Beyond T2 with three-electron density matrices: FNB⁻ with B–N at 2.6 Å, (8e, 7o)

The model geometry is Cs, with these bond lengths in Å: B–N 1.31; N–F 1.36. Angle: F–N–B 150°. From there B–N is set to 2.6 Å, the pieces moving rigidly. H is the Coulomb Hamiltonian of 8 electrons in the 7 natural orbitals of a ¹A′ CASSCF/def2-SVP solution, with 7 inner orbitals (6 a′, 1 a″) kept full. This finite model is defined by its integrals in double precision, and its lower bounds say nothing about the continuum.

Orbitals (Cs labels; main atomic weights):
1 (a′): on N; N 2s 71%, N 2p 20%
2 (a′): B 2s
3 (a′): mixed; N 2p 67%, B 2p 27%
4 (a″): π(B–N); N 2p 58%, B 2p 38%
5 (a″): π*(B–N); B 2p 58%, N 2p 38%
6 (a′): in-plane π*(B–N); B 2p 68%, N 2p 25%
7 (a′): B 2p

The determinant Φ with occupations |2222000⟩ lies at −177.9465 hartree. E is H's lowest singlet eigenvalue, in millihartree (mEh) from there, and −E will be called the correlation energy. How much of the gap that the two-electron conditions leave do the four three-electron conditions close, and which of them matter?

Energy bounds are rounded outwards (lower ones down, upper ones up). The gaps and percentages that follow come from the printed numbers, except the last sentence's shares, which are rounded to add up to 100%.

⟨H⟩ is linear in the one- and two-electron density matrices (the moments), so its minimum under conditions that every state obeys is a lower bound, here certified in interval arithmetic. The minimizing moments are called the optimum. With annihilators a, occupations n = a†a and their total N, ⟨B†B⟩ ≥ 0 for any linear combination B of monomials aa (D), a†a† (Q) or a†a (G). For aaa (T1) or a†aa (T2), the three-electron terms cancel in ⟨B†B + BB†⟩ ≥ 0. The moments are spin-invariant, and obey the sum rules ⟨X(N − 8)⟩ = ⟨XS_z⟩ = 0 for X = 1 or a†a.

Full CI (260 ¹A′ functions) gives a state Ψ with the leading weights |2222000⟩ 0.648, |2220200⟩ 0.164, |2211110⟩ 0.066, |2202020⟩ 0.048, |2200220⟩ 0.019, |2022002⟩ 0.012. Another singlet lies only about 39 mEh higher, so an optimum may resemble a mixture of states more than Ψ. Ψ proves E ≤ −211.204 and is numerically exact, so a lower bound's gap to that is its own slack. With two-electron moments alone:
conditions | E ≥ | gap | gap over −E | seconds
DQG | −240.2 | 28.996 | 14% | 0.3
DQG+T1 | −233.6 | 22.396 | 11% | 0.6
DQG+T1+T2 | −223.21 | 12.006 | 5.7% | 3.5

T1 and T2 each ask only that a sum of two squares be positive. With three-electron moments as further unknowns, each square can be held positive alone: ⟨B†B⟩ ≥ 0 for B of type aaa (D3) and a†a†a† (Q3), which add up to T1, and a†aa (E3) and a†a†a (F3), which add up to T2. The sum rules, now also with X = a†a†aa, tie the 56 electron triples to the 28 pairs. The unknowns grow from 365 to 3,903, and the new conditions are matrices of these sizes, by spatial symmetry.
operators | a′ | a″
D3, Q3, spin 1/2 | 60 | 52
D3, Q3, spin 3/2 | 15 | 20
E3, F3, spin 1/2 | 185 | 158
E3, F3, spin 3/2 | 75 | 72

Each line below adds some of them to DQG+T1+T2. An eigenvalue is the least value of a condition's mean square over B with coefficients of norm 1, and the last column has those below −10⁻⁵ of the conditions left out, at the optimum found. That optimum is uncertified. Its three-electron moments do not enter ⟨H⟩ and need not be unique, so one violated inequality can sometimes be mended at no cost, even where the whole condition cannot.
added | E ≥ | gap over −E | share of the DQG+T1+T2 gap closed | seconds | eigenvalues
D3 and Q3 | −223.12 | 5.6% | 0.7% | 79 | E3 −0.073, F3 −0.074
E3 | −215.83 | 2.2% | 61% | 65 | D3 −0.00005, Q3 −0.0078, F3 −0.0097
F3 | −212.333 | 0.53% | 91% | 57 | D3 −0.0024, Q3 −0.00099, E3 −0.0041
E3 and F3 | −211.910 | 0.33% | 94% | 62 | D3 −0.00034, Q3 −0.00082
all four | −211.524 | 0.15% | 97% | 67 | –

With D3 and Q3, the optimum violates F3, for example on orbitals 3 [mixed], 4 [π(B–N)], 5 [π*(B–N)] and 6 [in-plane π*(B–N)]. Take B₁ = a†₅↑a†₅↓a₄↓, B₂ = n₃↓a†₄↑ and B₃ = a†₃↑a†₄↑a₆↑.
rounded mean of | Ψ | optimum
B₁†B₁ = n₄↓(1−n₅↑)(1−n₅↓) = n₄↓ − n₄↓n₅↑ − n₄↓n₅↓ + n₄↓n₅↑n₅↓ | 0.7222 | 0.7078
B₂†B₂ = n₃↓(1−n₄↑) | 0.1763 | 0.1349
B₃†B₃ = (1−n₃↑)(1−n₄↑)n₆↑ | 0.0242 | 0.0589
B₁†B₂ = −n₃↓a†₄↑a†₄↓a₅↓a₅↑ | 0.3351 | 0.2771
B₁†B₃ = a†₄↓a₅↓a₅↑a†₃↑a†₄↑a₆↑ = a†₃↑a†₄↑a†₄↓a₆↑a₅↓a₅↑ | −0.0294 | −0.0908
B₂†B₃ = −n₃↓(1−n₄↑)a†₃↑a₆↑ | −0.0126 | 0.0066
For B = B₁ − 2B₂ + 2B₃, the last column gives ⟨B†B⟩ = 0.7078 + 4×0.1349 + 4×0.0589 − 4×0.2771 − 4×0.0908 − 8×0.0066 = −0.0414, against 0.1670 in Ψ. T2 lets this pass, because the optimum's ⟨BB†⟩ is about 6.5, which makes up for it. Imposing this 3×3 block alone gains next to nothing.

With E3, the optimum violates F3, for example on orbitals 3 [mixed], 5 [π*(B–N)] and 6 [in-plane π*(B–N)]. Take B₁ = a†₆↑a†₆↓a₅↓, B₂ = a†₃↑a†₃↓a₅↓ and B₃ = a†₃↓a†₆↑a₅↓.
rounded mean of | Ψ | optimum
B₁†B₁ = n₅↓(1−n₆↑)(1−n₆↓) = n₅↓ − n₅↓n₆↑ − n₅↓n₆↓ + n₅↓n₆↑n₆↓ | 0.17435 | 0.13666
B₂†B₂ = (1−n₃↑)(1−n₃↓)n₅↓ | 0.02387 | 0.03401
B₃†B₃ = (1−n₃↓)n₅↓(1−n₆↑) | 0.00459 | 0.01587
B₁†B₂ = n₅↓a†₃↑a†₃↓a₆↓a₆↑ | −0.05822 | −0.05361
B₁†B₃ = n₅↓(1−n₆↑)a†₃↓a₆↓ | 0.01265 | 0.00725
B₂†B₃ = (1−n₃↓)n₅↓a†₆↑a₃↑ | −0.00212 | 0.01199
For B = 2B₁ + 5B₂ − 5B₃, the last column gives ⟨B†B⟩ = 4×0.13666 + 25×0.03401 + 25×0.01587 − 20×0.05361 − 20×0.00725 − 50×0.01199 = −0.02306, against 0.09750 in Ψ. T2 lets this pass, because the optimum's ⟨BB†⟩ is about 12, which makes up for it. Imposing this 3×3 block alone gains next to nothing.

The optima can be compared with Ψ. In this selection, n with no arrow counts both spins, and S is an orbital's spin.
rounded mean of | Ψ | all four | DQG+T1+T2 | DQG
n₁ | 1.990 | 1.990 | 1.989 | 1.984
n₂ | 1.938 | 1.937 | 1.932 | 1.900
n₃ | 1.771 | 1.766 | 1.612 | 1.633
n₄ | 1.528 | 1.531 | 1.543 | 1.533
n₅ | 0.477 | 0.475 | 0.470 | 0.511
n₆ | 0.236 | 0.240 | 0.377 | 0.342
n₇ | 0.059 | 0.061 | 0.077 | 0.097
a†₅↑a†₅↓a₄↓a₄↑ | −0.368 | −0.364 | −0.312 | −0.329
a†₆↑a†₆↓a₃↓a₃↑ | −0.237 | −0.236 | −0.242 | −0.259
a†₇↑a†₇↓a₂↓a₂↑ | −0.134 | −0.134 | −0.135 | −0.167
S₅·S₆ | −0.050 | −0.050 | −0.048 | −0.071
S₃·S₄ | −0.050 | −0.049 | −0.048 | −0.079

So −211.524 ≤ E ≤ −211.204. The three-electron conditions divide the gap by about 12.006/0.320 = 38, for 19 times the run time. What is left is the sum of the certificate's squares in Ψ. In the one found, before rounding, E3 holds 53%, F3 holds 42% and Q3 holds 5%.